Ising model on the ruby lattice, with J₁, J₂, J₃, Y and h

The infinite ruby lattice has sites (−1,−1), (2,−1), (1,1), (3,1), (−1,2), (1,3), repeated with periods (5,0) and (0,5), with metric R² = x² + xy + y². Each site has a spin σ = ±1, and H = Σ J σᵢσⱼ + Σ Y σᵢσⱼσₖσₗ − Σ h σᵢ, counting each pair once, with couplings labelled by symmetry class. Y acts on every image of the rectangle (2,−1), (4,−1), (1,1), (3,1) (1/2 per site).

class | R² | example | pairs per site
1 | 3 | (2,−1) to (1,1) | 1
2 | 4 | (1,1) to (3,1) | 1
3 | 7 | (4,−1) to (1,1) | 1

Bound the ground-state energy per site, E₀, for (J₁, J₂, J₃, Y, h) = (3, 1, 1, 1, 6), (8, 5, 1, 3, 17) and (−8, 6, −3, −1, 1).

With spatial averages M = ⟨σ⟩, C = ⟨σᵢσⱼ⟩ and U = ⟨σᵢσⱼσₖσₗ⟩, the energy per site is E = J₁C₁ + J₂C₂ + J₃C₃ + (1/2)YU − hM. An inequality that holds in every state of a small cluster can be averaged over all the cluster's symmetry images. That makes it a linear constraint on these moments in any configuration, periodic or not. Below, a, b, c, … are the values on a cluster's sites, in order, and brackets give the classes of their pairs. Each step adds a constraint that the last optimum violates, and minimizes E again. The steps were picked from a wider search, with the final certificate known.

For (3, 1, 1, 1, 6), E = −6M + 3C₁ + C₂ + C₃ + (1/2)U. Term by term, E ≥ −23/2 at the moments (M, C₁, C₂, C₃, U) = (1, −1, −1, −1, −1).
On the pair a (2,−1), b (1,1) [in class 1], L₁ = ⟨(1−a)(1−b)⟩ = 1 − 2M + C₁ ≥ 0. It was −2 at the last optimum; now linear programming gives E ≥ −11/2 at (1, 1, −1, −1, −1).
On (4,−1), (1,1) [in class 3], L₂ = ⟨(1−a)(1−b)⟩ = 1 − 2M + C₃ ≥ 0. It was −2, but (0, −1, −1, −1, −1) still reaches −11/2.
On the right triangle a (2,−1), b (1,1), c (3,1) [ab in class 1; bc in 2; ac in 3], ⟨(a+b+c)²⟩ = 3 + 2C₁ + 2C₂ + 2C₃ ≥ 1, as the sum is odd, so L₃ = 1 + C₁ + C₂ + C₃ ≥ 0. It was −2; now E ≥ −9/2 at (1/2, 0, −1, 0, −1).
On (1,1), (3,1) [in class 2], L₄ = ⟨(1−a)(1−b)⟩ = 1 − 2M + C₂ ≥ 0. It was −1; now E ≥ −25/6 at (1/3, −1/3, −1/3, −1/3, −1).
On the rectangle a (2,−1), b (4,−1), c (1,1), d (3,1) [ac, bd in 1; ab, cd in 2; ad, bc in 3], ⟨(a+b+c+d−1)²⟩ = 5 − 8M + 4C₁ + 4C₂ + 4C₃ ≥ 1, so L₅ = 1 − 2M + C₁ + C₂ + C₃ ≥ 0. It was −2/3; now E ≥ −7/2 at (1/2, 0, 0, 0, −1).
The certificate is E + 7/2 = 2L₁ + L₅ + (1/2)(1 + U), in which no term is negative. From above, a search of periodic cells suggests σ = −1 only at (1,−2), (1,1), (2,4), with periods (5,0), (−5,10) (12-site cell). Per cell 6 of 12, 6 of 12 and 6 of 12 pairs are antiparallel, which matches the optimum, so E₀ = −7/2.
Relative to the ordering energy (a uniformly random configuration’s energy minus this one’s), 7/2, the gap went 229%, 57%, 57%, 29%, 19%, 0, and dropping one constraint reopens it to 114% (L₁) or 19% (L₅). For general couplings the multipliers are (2J₁ − 2J₂ − 2J₃ + h)/4 on L₁, (2J₃ + h − 2J₁ − 2J₂)/4 on L₂, (2J₂ + h − 2J₁ − 2J₃)/4 on L₄, (2J₁ + 2J₂ + 2J₃ − h)/4 on L₅ and Y/2 on (1 + U). Varying h alone, the proof holds for 6 ≤ h ≤ 10.

For (8, 5, 1, 3, 17), E = −17M + 8C₁ + 5C₂ + C₃ + (3/2)U. With L₁ to L₅, E ≥ −27/2 at (0, −1, −1, 1, −1).
On (1,1), (3,1), (1,3) [all pairs in class 2], (a+b+c)² ≥ 1 gives L₆ = 1 + 3C₂ ≥ 0. It was −2; now E ≥ −67/6 at (1/3, −1/3, −1/3, 1/3, −1).
On the rectangle a (2,−1), b (4,−1), c (1,1), d (3,1) [ac, bd in 1; ab, cd in 2; ad, bc in 3; abcd in U], ⟨(1−a)(1+b)(1−c)(1+d) + (1+a)(1−b)(1+c)(1−d)⟩ = 2 + 4C₁ − 4C₂ − 4C₃ + 2U, so L₇ = 1 + 2C₁ − 2C₂ − 2C₃ + U ≥ 0. It was −2/3; now E ≥ −61/6 at (1/3, −1/3, −1/3, 1/3, −1/3).
The certificate is E + 61/6 = L₁ + (7/2)L₄ + 4L₅ + (1/6)L₆ + (3/2)L₇. Take σ = −1 only at (−1,−1), (1,1), (2,4), (3,6), with periods (5,0), (−5,10) (12-site cell). Per cell 8 of 12, 8 of 12 and 4 of 12 pairs are antiparallel, which matches the optimum, so E₀ = −61/6.
Relative to the ordering energy, 61/6, the gap went 33%, 9.8%, 0, and dropping one constraint reopens it to 3.3% (L₁), 13% (L₄), 16% (L₅), 3.3% (L₆) or 9.8% (L₇). The simpler choice of σ = −1 only where x ≡ 2, 3 mod 5 (6-site cell) has moments (1/3, −1/3, −1/3, 1, 1), so the certificate's nonzero term is L₅ = 2/3, and it lies 4·(2/3) = 8/3 above the lower bound.

For (−8, 6, −3, −1, 1), E = −M − 8C₁ + 6C₂ − 3C₃ − (1/2)U. With L₁ to L₇, E ≥ −83/6 at (1/3, 1, −1/3, 1, 1).
On the sites of L₃, (b+c−a)² ≥ 1 gives L₈ = 1 − C₁ + C₂ − C₃ ≥ 0. It was −4/3; now E ≥ −59/6 at (1/3, 1, −1/3, −1/3, 1).
The certificate is E + 59/6 = (1/2)L₄ + (5/6)L₆ + 3L₈ + 5(1 − C₁) + (1/2)(1 − U). Take σ = −1 only where x − y ≡ 0 mod 3 (18-site cell). Per cell 0 of 18, 12 of 18 and 12 of 18 pairs are antiparallel, which matches the optimum, so E₀ = −59/6.
Relative to the ordering energy, 59/6, the gap went 41%, 0, and dropping one constraint reopens it to 17% (L₆) or 41% (L₈). Dropping just L₄ costs nothing. As C₃ = −1/3 + (1/3)L₆ − L₈ + (1 − C₁), any configuration within ε of E₀ has −1/3 − (1/3)ε ≤ C₃ ≤ −1/3 + (2/5)ε.

The searches whose results were kept took 0.5 s.